The monomer–dimer gas on the simple cubic lattice with two types of bond

The infinite simple cubic lattice has sites A and B in each cell (r₁,r₂,r₃). With a bare letter meaning cell 0, the bonds of type 1 are the translates of A–A(0,1,0), A–A(0,0,1), A–B and A–B(−1,0,0); those of type 2 are the translates of B–B(0,1,0) and B–B(0,0,1). Dimers cover bonds, no two sharing a site, with activity 2z on type 1 and z on type 2, where z = 2. Bound the pressure p = lim (ln Z)/N per site.

Bounds are rounded outwards (lower ones down, upper ones up), and the gaps between them come from the printed numbers.

By Heilmann–Lieb the matching polynomial's roots are real, with squares x ≤ 4×10 = 40, as a path continues along bonds of total weight at most 10. So p is the mean of g(x) = ½ ln(1 + 2x), whose derivatives alternate in sign. By Godsil, ⟨xᵏ⟩ counts closed walks of length 2k on the tree of self-avoiding paths, each outward step weighted by its activity over z.

From A, the paths of 1, 2, … steps weigh 12, 104, 864, 7024, 57936, and the closed walks of 2, 4, … steps 12, 12² + 4×2×10 + 2×2×6 = 248, 12³ + 2×12×104 + 4×2×10² + 2×2×6² + 864 = 6032, then 159040 and 4402192.
From B, the paths of 1, 2, … steps weigh 8, 68, 612, 5140, 42540, and the closed walks of 2, 4, … steps 8, 8² + 2×2×10 + 4×7 = 132, 8³ + 2×8×68 + 2×2×10² + 4×7² + 612 = 2808, then 68068 and 1782968.
With six rings of 4 bonds per cell, of total weight 49, the mean first departs from that on the tree of all non-reversing paths at k = 4: 113750 − 8×49/2 = 113554.

For k = 0, 1, …, the moments mₖ = ⟨xᵏ⟩ begin 1, 10, 190, 4420, 113554, 3092580, 87498616, 2542787992. The means of (40 − x)xᵏ begin 30, 210, 3180, 63246, 1449580, 36204584.

A Gauss, Radau or Lobatto rule replaces the spectrum by a few weighted nodes with the same moments up to order K, fixing none, one or both ends of x's range as nodes. The others are the roots of a polynomial that is orthogonal under the weight which vanishes at those ends. The rule integrates a Hermite interpolant of g, whose remainder has one sign, so rules with a node at 0 give lower bounds and the others upper bounds.
K = 1: Lobatto gives (3/4) g(0) + (1/4) g(40), so p ≥ 0.549.
   Gauss gives g(10), so p ≤ 1.523.
K = 2: Radau gives (9/19) g(0) + (10/19) g(19), so p ≥ 0.964.
   Radau gives (10/11) g(7) + (1/11) g(40) ≈ 1.231 + 0.200, so p ≤ 1.431.
K = 3: Lobatto gives (171/424) g(0) + 0.5579 g(106/7) + (9/232) g(40) ≈ 0 + 0.960 + 0.085, so p ≥ 1.045.
   Gauss, from the roots of x² − 28x + 90, gives 0.6943 g(14 − √106) + 0.3057 g(14 + √106) ≈ 0.739 + 0.597, so p ≤ 1.336.
K = 4: Radau, from the roots of 45x² − 1643x + 11327, gives 0.3043 g(0) + 0.49734 g(9.225) + 0.19835 g(27.29) ≈ 0 + 0.738 + 0.398, so p ≥ 1.136.
   Radau, from the roots of 95x² − 2277x + 5869, gives 0.6277 g(2.938) + 0.3551 g(21.03) + 0.01720 g(40) ≈ 0.605 + 0.668 + 0.038, so p ≤ 1.311.
K = 5: Lobatto, from the roots of 264105x² − 8607460x + 50800657, gives 0.2738 g(0) + 0.477166 g(7.74018) + 0.2413 g(24.85) + 0.007735 g(40) ≈ 0 + 0.6685 + 0.4737 + 0.0170, so p ≥ 1.159.
   Gauss, from the roots of 17235x³ − 777170x² + 8479469x − 13311090, gives 0.5063 g(1.880) + 0.354895 g(14.1170) + 0.1388 g(29.10) ≈ 0.3950 + 0.5989 + 0.2832, so p ≤ 1.278.

Gaps are relative to the last row's midpoint, p ≈ 1.23, and K = 9 is skipped.
K | p ≥ | p ≤ | gap/p
6 | 1.189 | 1.268 | 6.4%
7 | 1.198 | 1.253 | 4.5%
8 | 1.210 | 1.249 | 3.2%
10 | 1.220 | 1.240 | 1.6%
11 | 1.222 | 1.236 | 1.1%
These rules and 11 exact moments took 3 s. The Mayer series begins 10 − 190 + 17680/3 − 227108 ≈ −221395, with growing terms. At K = 8, knowing only x ≤ 80 gives p ≤ 1.251, and having no ceiling p ≤ 1.253, which multiply the gap by 1.1 and 1.1.

The covered share of the sites is ρ = ⟨zx/(1 + zx)⟩. Its derivatives in x alternate too, and the rules without the top node are Padé approximants. These are the first few.
ρ ≤ 10z/(1 + 10z) ≤ 0.9524
ρ ≥ 10z/(1 + 19z) ≥ 0.5128
ρ ≤ (10z + 90z²)/(1 + 28z + 90z²) ≤ 0.9113
ρ ≥ (450z + 7880z²)/(45 + 1643z + 11327z²) ≥ 0.6665
ρ ≤ (172350z + 4497050z² + 13311090z³)/(17235 + 777170z + 8479469z² + 13311090z³) ≤ 0.8792
K = 11 gives 0.788 ≤ ρ ≤ 0.830. The Bethe approximation, which ignores rings, gives p ≈ 1.2272, and that is not excluded by the bounds.